Casimir bounds for Ni₁₆ as a 16-site fragment of the honeycomb lattice

All 16 sites are Ni²⁺ (s = 1). H = Σ J Sᵢ·Sⱼ over 17 bonds (model values, cm⁻¹):
J = 12 on 1–2, 1–3, 2–4, 4–6, 7–8, 8–9, 8–10, 12–14, 13–15, 14–16, 15–16
J = −8 on 3–5, 5–6, 11–12, 11–13
J = 4 on 5–7, 10–11
Bound E₀, the lowest of its 4.3×10⁷ energies, by splitting H into solvable pieces.

Bounds are rounded outwards (lower ones down, upper ones up). Gaps, the slack and its shares come from the printed numbers.

If H is a sum of pieces, E₀ is at least the sum of their lowest eigenvalues. S(A) sums the spins on the sites A, so S(A)² = Σ s(s+1) + 2Σ Sᵢ·Sⱼ. Two such spins of sizes a and b, coupled to c (written a ⊗ b → c), have S(A)·S(B) = [c(c+1) − a(a+1) − b(b+1)]/2. Images are under the 8 symmetries generated by (12 13)(14 15), (1 4)(3 6) and (1 14)(2 16)(3 12)(4 15)(5 11)(6 13)(7 10).

Minimizing each bond, E₀ ≥ −11×12×1×(1 + 1) − 4×8×1×1 − 2×4×1×(1 + 1) = −312. That would need S₈·S(7,9,10) = −3×2 = −6, below its minimum −4.

A star is a site with some of its neighbours. A linear program shares the couplings among stars:
  12 S₈·S(7,9,10) ≥ −12×1×(3 + 1) = −48
  12 S₁·S(2,3) ≥ −12×1×(2 + 1) = −36; likewise S₄·S(2,6), S₁₄·S(12,16) and S₁₅·S(13,16)
  −8 S₃·S₅ ≥ −8×1×1 = −8; likewise S₅·S₆, S₁₁·S₁₂ and S₁₁·S₁₃
  4 S₅·S₇ ≥ −4×1×(1 + 1) = −8; likewise S₁₀·S₁₁
So E₀ ≥ −48 − 4×36 − 4×8 − 2×8 = −240.

Any state's mean energy bounds E₀ from above. A collinear state with 2, 3, 5, 6, 8, 11, 12, 13, 16 down satisfies every bond and gives −11×12 − 4×8 − 2×4 = −172. In a coupled state Sᵢ acts as gᵢS(A) (projection theorem), with g = 1 at first. Joining A to B adds the energy K times the product S(A)·S(B), where K = Σ J gᵢgⱼ over the bonds between them:
  Align S(2,3) to 2: g = 1/2.
  Align S(5,11) to 2: g = 1/2.
  Align S(7,9,10) to 3: g = 1/3.
  Align S(12,16) to 2: g = 1/2.
  S(12,16) with S₁₄, 2 ⊗ 1 → 1: product (2 − 6 − 2)/2 = −3, K = 2×12×(1/2) = 12, energy −36; g scales by (6 − 3)/2 = 3/2 and −1/2.
  S(12,14,16) with S₁₃, 1 ⊗ 1 → 2: product (6 − 2 − 2)/2 = 1, K = 0, energy 0; g scales by 1/2 and 1/2.
  S(12,13,14,16) with S₁₅, 2 ⊗ 1 → 1: product (2 − 6 − 2)/2 = −3, K = 12×(1/2) + 12×(3/8) = 10.5, energy −31.5; g scales by (6 − 3)/2 = 3/2 and −1/2.
  S(5,11) with S(12…16), 2 ⊗ 1 → 3: product (12 − 6 − 2)/2 = 2, K = −8×(1/2)×(9/16) − 8×(1/2)×(3/4) = −5.25, energy −10.5; g scales by (6 + 2)/12 = 2/3 and 1/3.
  S₁ with S(2,3), 1 ⊗ 2 → 1: product (2 − 2 − 6)/2 = −3, K = 2×12×(1/2) = 12, energy −36; g scales by (2 − 3)/2 = −1/2 and 3/2.
  S(1,2,3) with S₆, 1 ⊗ 1 → 2: product (6 − 2 − 2)/2 = 1, K = 0, energy 0; g scales by 1/2 and 1/2.
  S(1,2,3,6) with S₄, 2 ⊗ 1 → 1: product (2 − 6 − 2)/2 = −3, K = 12×(3/8) + 12×(1/2) = 10.5, energy −31.5; g scales by (6 − 3)/2 = 3/2 and −1/2.
  S(1,2,3,4,6) with S(5,11…16), 1 ⊗ 3 → 4: product (20 − 2 − 12)/2 = 3, K = −8×(1/3)×(9/16) − 8×(1/3)×(3/4) = −3.5, energy −10.5; g scales by (2 + 3)/20 = 1/4 and 3/4.
  S(7,9,10) with S₈, 3 ⊗ 1 → 2: product (6 − 12 − 2)/2 = −4, K = 3×12×(1/3) = 12, energy −48; g scales by (12 − 4)/6 = 4/3 and −1/3.
  S(1…6,11…16) with S(7,8,9,10), 4 ⊗ 2 → 2: product (6 − 20 − 6)/2 = −10, K = 2×4×(1/4)×(4/9) = 8/9, energy −80/9.
So E₀ ≤ −2×36 − 2×31.5 − 2×10.5 − 48 − 80/9 = −1916/9, with S = 2.

method | certified E₀ | relative gap to −223.84
17 bonds | ≥ −312.00 | 39%
+ 24 stars | ≥ −240.00 | 7.2%
+ mixtures of S(A)², S(B)², S(A)·S(B) on pairs, ≤ 6 connected sites, stars or bicliques (0.1 s) | ≥ −240.00 | 7.2%
SDP, ⟨O†O⟩ ≥ 0 for O linear in the spins (39 moments, <0.1 s) | ≥ −344.01 | 54%
SDP, O quadratic (1640 moments, 3 s) | ≥ −225.17 | 0.59%
collinear | ≤ −172.00 | 23%
coupled | ≤ −212.88 | 4.9%
matrix-product state (71 multiplets kept, S = 2, 2 s) | ≤ −223.84 | 0

Uncertified ⟨Sᵢ·Sⱼ⟩, averaged over images, in the matrix-product state (coupled state in brackets): −1.368 (−1.313) on 1–2, −1.500 (−1.500) on 1–3, 0.882 (0.656) on 3–5, −1.306 (−1.111) on 5–7, −1.284 (−1.333) on 7–8, −1.390 (−1.333) on 8–9. The last split's slack, −223.84 + 240 = 16.16, divides among its pieces by how far their means in that state (from unrounded correlations) exceed their minima:
piece | mean | minimum | share with images
12 S₁·S(2,3) | −34.42 | −36 | 39%
4 S₅·S₇ | −5.22 | −8 | 34%
−8 S₃·S₅ | −7.06 | −8 | 23%
12 S₈·S(7,9,10) | −47.50 | −48 | 3%
Rounding makes the shares total 99%.